Confinement by zero-point motion across flat valleys

(a) A particle in four dimensions has H = −∇² + V with V = 8x²y² + 2x²u² + 2y²u² + 2z²u² (ħ²/2m = 1). E₀ is its lowest energy. V vanishes along every axis. Show that the spectrum is discrete all the same, and enclose E₀.
(b) As in (a), with V = 8x²y² + 2x²u² + 18y²u² + 2z²u².

Bounds are rounded outwards (lower ones down, upper ones up), and the constant 1.018 is rounded down. Percentage gaps come from the rounded numbers as printed.

(a) Split each term 2kx²y² of V into equal halves. One borrows a share s of y's kinetic energy, with −s∂²/∂y² + kx²y² ≥ √(sk)|x|, and the other borrows likewise from x. What is left separates, and −μ∂²/∂x² + g|x| ≥ 1.018(μg²)^(1/3) by the first zero of Ai′. That operator has a discrete spectrum, so H has too.

Let x lend 1/4, y lend 1/4, z lend 25/36 and u lend 1/9 to each term that contains it. Then
  x: μ = 1 − 2(1/4) = 1/2, g = √((1/4)·4) + √((1/9)·1) = 1 + 1/3 = 4/3, μg² = 8/9
  y: μ = 1 − 2(1/4) = 1/2, g = √((1/4)·4) + √((1/9)·1) = 1 + 1/3 = 4/3, μg² = 8/9
  z: μ = 1 − (25/36) = 11/36, g = √((1/9)·1) = 1/3, μg² = 11/324
  u: μ = 1 − 3(1/9) = 2/3, g = √((1/4)·1) + √((1/4)·1) + √((25/36)·1) = 1/2 + 1/2 + 5/6 = 11/6, μg² = 121/54
so E₀ ≥ 1.018[(8/9)^(1/3) + (8/9)^(1/3) + (11/324)^(1/3) + (121/54)^(1/3)] > 3.61.

Upper bound. Let ψ² be Gaussian with variances (α, β, δ, ε) and mean 0, so that its kinetic energy is 1/(4α) + 1/(4β) + 1/(4δ) + 1/(4ε). Here ⟨V⟩ = 8αβ + 2αε + 2βε + 2δε. With α = 1/3, β = 1/3, δ = 2/3 and ε = 1/3, E₀ ≤ (3/4 + 3/4 + 3/8 + 3/4) + (8/9 + 2/9 + 2/9 + 4/9) = 317/72 < 4.41.

So 3.61 ≤ E₀ ≤ 4.41, a gap of 18% of the upper bound.

(b) Let x lend 4/25, y lend 9/25, z lend 9/25 and u lend 4/25 to each term that contains it. Then
  x: μ = 1 − 2(4/25) = 17/25, g = √((9/25)·4) + √((4/25)·1) = 6/5 + 2/5 = 8/5, μg² = 1088/625
  y: μ = 1 − 2(9/25) = 7/25, g = √((4/25)·4) + √((4/25)·9) = 4/5 + 6/5 = 2, μg² = 28/25
  z: μ = 1 − (9/25) = 16/25, g = √((4/25)·1) = 2/5, μg² = 64/625
  u: μ = 1 − 3(4/25) = 13/25, g = √((4/25)·1) + √((9/25)·9) + √((9/25)·1) = 2/5 + 9/5 + 3/5 = 14/5, μg² = 2548/625
so E₀ ≥ 1.018[(1088/625)^(1/3) + (28/25)^(1/3) + (64/625)^(1/3) + (2548/625)^(1/3)] > 4.38.

Upper bound. Here ⟨V⟩ = 8αβ + 2αε + 18βε + 2δε. With α = 1/3, β = 1/6, δ = 1 and ε = 1/6, E₀ ≤ (3/4 + 3/2 + 1/4 + 3/2) + (4/9 + 1/9 + 1/2 + 1/3) = 97/18 < 5.39.

So 4.38 ≤ E₀ ≤ 5.39, a gap of 19% of the upper bound.